Bose–Bose mixture on the diamond lattice at filling 1 + 1

Each site of the infinite diamond lattice holds any number of bosons a and b, with n = n_a + n_b. A site has 4 neighbours.
H = −Σ_⟨ij⟩ K_ij + Σ u_i, with K_ij = a_i†a_j + b_i†b_j + h.c. and u = 20n_a(n_a − 1) + 40n_b(n_b − 1) + 10n_a n_b.
Bound e, the lowest energy per site at mean density ⟨n_a⟩ = 1 and ⟨n_b⟩ = 1.

Bounds and percentage ranges are rounded outwards (lower ends down, upper ends up). Gaps and other percentages come from the printed numbers.

Anderson's bound writes H as a sum of overlapping cluster Hamiltonians h, each at least its lowest level. A chemical potential handles the density: replacing u by v = u − 12.5n_a − 13.3n_b shifts e by −25.8. Each h conserves N = Σ n, so small N can be diagonalized (levels at or near the minimum are rounded down, to certified floors). For the tail of large N, h is bounded by a sum of one-site floors, since ±K_ij ≤ n_i + n_j, and minimizing over the composition gives u ≥ (31/2)n² − 20n_a − 40n_b. Of the coefficients of n_a and n_b, the lower is used for n.
A bond has h = −K₁₂ + ¼(v₁ + v₂). On |ab, ab⟩, |a², b²⟩, |ab², a⟩, |a²b, b⟩, |a²b², 0⟩ (symmetrized) it is [−7.9, 0, −2, −2, 0; 0, 17.1, −√2, −√2, 0; −2, −√2, 12.1, 0, −√2; −2, −√2, 0, 2.1, −√2; 0, 0, −√2, −√2, 27.1]. For N = 0…6 the lowest levels, with their (N_a, N_b), are 0, −4.325 (0, 1), −7.558 (1, 1), −8.479 (2, 1), −8.4835 (2, 2), −0.861 (3, 2), 9.56 (4, 2). For whole n the floor is 3.875n² − 14.325n ≥ 10n − 38.1 on each end, so h ≥ 10N − 76.2, which is at least −6.2 from N = 7 on. So e ≥ 25.8 + 2 × (−8.4835) ≥ 8.833.

Trial states bound e from above. The best Gutzwiller product of one-site states that was found has n = 2. On-site energy 10 and hopping 0 give, allowing 0.001 for rounding errors, e ≤ 10.001. Products of clusters of 2 sites, holding 1/4 of the bonds, give 9.926. Those of 3 sites, holding 1/3 of the bonds, give 9.901. A pair gas starts from n = 2 everywhere, with energy 10. Exciting a bond to the normalized first-order correction to its two sites costs Δ = 48, with matrix element τ = 1.2√5. Let ψ be the square root of a distribution that excites disjoint bonds with weight y² each, y = 0.055. As ψ ≥ 0 and no off-diagonal element of H is positive, other hops can be dropped, and a bond that is excited with probability w adds at most w(Δ − 2τ/y). The monomer–dimer recursion gives w ≥ 0.002962. With 2 bonds per site that adds at most −0.293, so e ≤ 9.707.

In the table, a cluster's bonds first have equal weights within a class, each with its share of its ends. Then each u, n_a, n_b and bond gets its own weight. The chemical potential is optimized for every entry. Sectors up to the listed N are certified one by one, on symmetric states, which hold the lowest level by Perron–Frobenius. A star is all the bonds at one site. An asterisk means that the tail's floor is reached, so a higher N could do better. Gaps from the reweighted bounds to 9.707 are relative to T = 0.578, the size of the retained hopping energy in the pair gas.
clusters | sites | N ≤ | states in the largest sector | e ≥ (equal) | e ≥ (reweighted) | gap | seconds
bonds | 2 | 18 | 50 | 8.833 | 8.833 | 151% | 0.4
pairs of adjacent bonds | 3 | 17 | 1250 | 9.201 | 9.327 | 66% | 12
stars | 5 | 18 | 25399 | 9.480* | 9.565* | 25% | 63

For the stars, leaving the weights of n or of u unoptimized gives 9.494 or 9.508. With all weights free, also making equivalent sites agree on every P(n) up to n = 5 gives 9.610. Thus 9.610 ≤ e ≤ 9.707, and the Gutzwiller bound is too high by 50% to 68% of T.

With the hopping scaled by s, using reweighted bonds:
s | e ≥ | Gutzwiller e ≤
1/4 | 9.925 | 10.001
1/2 | 9.702 | 10.001
3/4 | 9.335 | 10.001
5/4 | 8.202 | 10.001
3/2 | 7.455 | 10.001
2 | 5.646 | 9.866
As e is concave in s, the true hopping energy at s = 1 is at least (5.646 − 9.707)/1 = −4.061 and at most (9.707 − 9.925)/0.75 < −0.290.